Cutting a benzenoid C₃₀H₁₈ dication of seven rings into fragments: lower bounds in the Hubbard model

The neutral parent is C₃₀H₁₈, with the SMILES c1ccc2cc3c(cc2c1)c1cc2ccccc2cc1c1cc2ccccc2cc31. Its 30 carbons, numbered in that order, have one π orbital each, and the 36 bonds are 1–2–…–10, 11–12–…–30, 1–10, 4–9, 6–30, 7–11, 11–20, 13–18, 21–30 and 23–28. The Hamiltonian is H = −t Σ hᵢⱼ + U Σ nᵢ↑nᵢ↓, where hᵢⱼ = Σσ (c†ᵢσ cⱼσ + h.c.) hops along a bond. Here t = 1 and U = 4, so energies are in units of t.

We bound E₀, the lowest energy of this finite lattice model with 28 π electrons, using interacting pieces of at most six atoms.

Bounds are rounded outwards (lower ones down, upper ones up), unless marked “about”. Gaps and percentages come from the printed numbers.

From above, the best determinant found, which breaks spin symmetry with |n↑ − n↓| up to 0.76, gives −18.216 and a matrix-product state of bond dimension 300 gives E₀ ≤ −22.274, with a hopping energy of −34.2. For a lower bound, put xᵢ = nᵢ − 1 and qᵢ = xᵢ²/2. Since Σxᵢ = −2, the on-site terms equal 4Σqᵢ − 4, and any multiple μ(Σxᵢ + 2) can be subtracted. If H is cut into pieces, E₀ is at least the sum of their lowest eigenvalues, each taken over all electron numbers N and spins S (Anderson's bound).

Start with the bonds. Each term is shared equally among those of the 36 pieces that contain it. Here μ = −2.4, which leaves a constant of 0.8. Like pieces share a row.

piece | how many | N, S | energy ≥
−h₁₂ + 2(q₁ + q₂) + 1.2(x₁ + x₂) | 9 | 2, 0 | −1.237
−h₃₄ + 2q₃ + (4/3)q₄ + 1.2x₃ + 0.8x₄ | 18 | 2, 0 | −1.350
−h₄₉ + (4/3)(q₄ + q₉) + 0.8(x₄ + x₉) | 9 | 2, 0 | −1.442

So E₀ ≥ 0.8 − 9×1.237 − 18×1.350 − 9×1.442 = −47.611. The pieces' ground states disagree: ⟨q₃⟩ is 0.138 in {2, 3} but 0.158 in {3, 4} (the symmetry-averaged trial state has 0.121). Moving a little of a term to the piece where it contributes the higher energy raises the sum.

The next table tunes the shares, then adds a free-electron piece that spans the whole graph (its minimum is −Σ|one-electron levels|), and then lets overlapping pieces trade terms Sᵢ·Sⱼ, xᵢxⱼ and longer hops that cancel in the sum. Each entry has its own tuned μ.

pieces | how many | atoms in each | equal | tuned | free piece | trades | gap/hopping energy | seconds
bonds | 36 | 2 | −47.47 | −47.16 | −35.92 | −35.92 | 40% | 2.5
stars (an atom and its neighbours) | 30 | 3–4 | −30.25 | −27.80 | −27.80 | −27.58 | 16% | 2.9
connected triples | 54 | 3 | −33.61 | −32.03 | −30.84 | −30.02 | 23% | 4.8
hexagons | 7 | 6 | −27.92 | −27.62 | −27.31 | −26.94 | 14% | 16
connected sets of four | 93 | 4 | −32.82 | −27.23 | −27.23 | −26.57 | 13% | 22
bonds with all their neighbours | 36 | 4–6 | −29.60 | −26.33 | −26.33 | −25.51 | 9.5% | 50

For the bonds with all their neighbours, the three steps remove 45%, 0% and 11% of the equal shares' gap. The connected sets of four end above the hexagons, although the latter have up to six atoms. Without the free piece, the tuned bonds do worse than simply dropping U, which gives about −41.26.

Here is a whole certificate on the bonds with all their neighbours, with the shares from the column “tuned” rounded. Here μ = −0.85, which leaves a constant of −2.3. Nine pieces are left with no terms. Copies are images under the symmetries of H. A piece's slack is its mean in the symmetry-averaged trial state less its bound.

piece | copies | N, S | energy ≥ | slack
−h₁₂ − 0.6(h₁,₁₀ + h₂₃) + 3.6(q₁ + q₂) + 0.85(q₃ + q₁₀) + 0.65(x₁ + x₂) + 0.4(x₃ + x₁₀) | 3 | 3, 1/2 | −1.519 | 0.178
−0.4(h₁,₁₀ + h₄₉) − 0.55h₈₉ − 0.85h₉,₁₀ + 0.4q₁ + 0.25q₄ + 0.75q₈ + 2.7q₉ + 2.95q₁₀ + 0.2(x₁ + x₈) + 0.05x₄ + 0.55x₉ + 0.4x₁₀ | 6 | 4, 0 | −1.476 | 0.240
−0.15h₃₄ − 0.25h₄₅ − 0.1(h₄₉ + h₅₆) + 0.2q₃ + 0.85q₄ + 0.8q₅ + 0.05(q₆ + q₉) + 0.05(x₃ + x₆) + 0.15(x₄ + x₅) | 6 | 5, 1/2 | −0.400 | 0.076
−0.2h₄₅ − 0.7h₅₆ − 0.35(h₆₇ + h₆,₃₀) + 0.15q₄ + 2.15q₅ + 2.45q₆ + 0.2(q₇ + q₃₀) + 0.1x₄ + 0.4x₅ + 0.5x₆ + 0.05(x₇ + x₃₀) | 6 | 4, 0 | −1.054 | 0.223
−0.1(h₅₆ + h₇₈) − 0.2h₆₇ − 0.05(h₆,₃₀ + h₇,₁₁) + 0.15(q₅ + q₈) + 0.5(q₆ + q₇) + 0.05(q₁₁ + q₃₀) + 0.05(x₅ + x₈) + 0.1(x₆ + x₇) | 3 | 6, 0 | −0.348 | 0.077
−0.1(h₅₆ + h₂₉,₃₀) − 0.05(h₆₇ + h₂₁,₃₀) − 0.2h₆,₃₀ + 0.15(q₅ + q₂₉) + 0.5(q₆ + q₃₀) + 0.05(q₇ + q₂₁) + 0.05(x₅ + x₂₉) + 0.1(x₆ + x₃₀) | 3 | 6, 0 | −0.348 | 0.084

So E₀ ≥ −2.3 − 3×1.519 − 6×1.476 − 6×0.400 − 6×1.054 − 3×0.348 − 3×0.348 = −26.525. The slacks of all copies add up to 4.251, which is this certificate's gap, and 34% of that lies in the piece on {1, 4, 8, 9, 10} and its images. The best entry in the table of all the cuts gives −25.51 ≤ E₀ ≤ −22.274.